Temple's bound with a proved gap for a 16-site piece of the square lattice in the Hubbard model

The sites, with one orbital each, lie on a square grid:

 1   2   3
     4   5   6   7   8
     9  10      11  12
        13  14  15  16

The 20 nearest-neighbour bonds are 1–2–3, 4–5–6–7–8, 9–10, 11–12, 13–14–15–16, 2–4, 3–5, 4–9, 5–10, 7–11, 8–12, 10–13, 11–15 and 12–16. The Hamiltonian is H = −t Σ hᵢⱼ + U Σ nᵢ↑nᵢ↓, where hᵢⱼ = Σσ (c†ᵢσ cⱼσ + h.c.) hops along a bond. Here t = 1 and U = 6, so energies are in units of t.

With four electrons and total spin 0, this finite lattice model has 5,440 multiplets, with energies E₀ ≤ E₁ ≤ …. We bound E₀ from both sides, using only products of the Hamiltonian with vectors.

Bounds are rounded outwards: lower ones (including Temple's ρ) down, and upper ones (the mean energies) up. Differences and percentages come from the printed numbers.

Temple's inequality says that a state with mean energy m and variance σ² gives E₀ ≥ m − σ²/(ρ − m), provided that m < ρ ≤ E₁. It follows from ⟨(H − E₀)(H − ρ)⟩ ≥ 0. A Ritz value for E₁ is an upper bound, so it can't serve as ρ. But the repulsion is positive, so no level Eⱼ falls as U grows, and at U = 0 all are known. The one-electron levels are ±2.6959, ±2.4747, ±1.6923, ±1.4405, ±0.9573, ±0.7133, ±0.4932 and 0 (twice). Listing their occupations from the lowest up, the free singlets begin:

level | occupations | energy
E₀ | 22 | −10.3412
E₁ | 211 | −9.5588
E₂ | 121 | −9.3376
E₃ | 2101 | −9.3070
E₄ | 1201 | −9.0858
E₅ | 21001 | −8.8238

The free E₁ gives ρ = −9.559, but at U = 6 the best trial state has m = −9.4357411, which is above it. So start from E₄ ≥ −9.086 and raise U in steps, with the start and the steps planned from the numerical low spectrum up to the final U. Eⱼ ≥ x means that at most j levels lie below x, so finding i of them in a window under x leaves at most j − i below the window, there and at all larger U. Residuals verify each value to 10⁻⁴ (0.04 s in all, without the planning).

U | known | eigenvalues found below that | conclusion
0.75 | E₄ ≥ −9.086 | −9.0909, −9.1488 | E₂ ≥ −9.149
2 | E₂ ≥ −9.149 | −9.1576 | E₁ ≥ −9.158

So ρ = −9.158 is valid at U = 6, whereas such a chain from E₂ or E₃ is estimated to end near −9.34 or −9.33. The trial states are Lanczos vectors grown from the free ground singlet, which has Σ⟨nᵢ↑nᵢ↓⟩ = 0.0003 + 0.0141 + 0.0111 + 0.0384 + 0.0675 + 0.0043 + 0.0200 + 0.0110 + 0.0091 + 0.0185 + 0.0524 + 0.0410 + 0.0008 + 0.0012 + 0.0235 + 0.0124 = 0.3256, and so m ≈ −10.3412 + 6×0.3256. The tridiagonal matrix begins with −8.39, 1.79, 5.98, 4.36, 2.36 on its diagonal and 3.12, 4.07, 8.50, 4.73 beside it. Lehmann's bound is Temple's for the vector of the same Krylov space that makes it highest. Widths are shares of the 1.05 that m gains in all.

Lanczos steps | m ≥ E₀ | σ² | ρ − m | Temple | width | Lehmann | width
0 | −8.388 | 9.75 | −0.770 | no bound | – | no bound | –
1 | −9.269 | 1.22 | 0.111 | −20.3 | 1051% | −19.7 | 993%
2 | −9.356 | 0.443 | 0.198 | −11.60 | 214% | −11.02 | 158%
3 | −9.406 | 0.129 | 0.248 | −9.93 | 50% | −9.79 | 37%
4 | −9.420 | 0.0708 | 0.262 | −9.70 | 27% | −9.58 | 15%
6 | −9.432 | 0.0132 | 0.274 | −9.481 | 4.7% | −9.457 | 2.4%
8 | −9.4349 | 0.00305 | 0.2769 | −9.446 | 1.1% | −9.4400 | 0.49%
10 | −9.4355 | 0.000897 | 0.2775 | −9.4388 | 0.31% | −9.4369 | 0.13%
12 | −9.435687 | 0.000224 | 0.277687 | −9.43650 | 0.077% | −9.43607 | 0.036%
15 | −9.435736 | 0.000024 | 0.277736 | −9.435823 | 0.0083% | −9.435779 | 0.0041%
20 | −9.4357411 | 0.0000011 | 0.2777411 | −9.435746 | 0.00047% | −9.435743 | 0.00018%

Taking E₀ ≈ −9.4357411, after four steps the upper bound is off by 0.016 and Temple's by 0.26. The inequality allows the admixed states to sit at ρ, 0.278 above E₀, while their typical excitation energy σ²/(m − E₀) is 0.0708/0.016 ≈ 4.4. The numerical E₁ ≈ −8.817 in place of ρ would narrow Temple's last bracket by a factor of 2.23. Temple's last bound is −9.435746, and Lehmann's best gives −9.435743 ≤ E₀ ≤ −9.4357411. This singlet is nondegenerate, with the next at least 0.2777411 higher.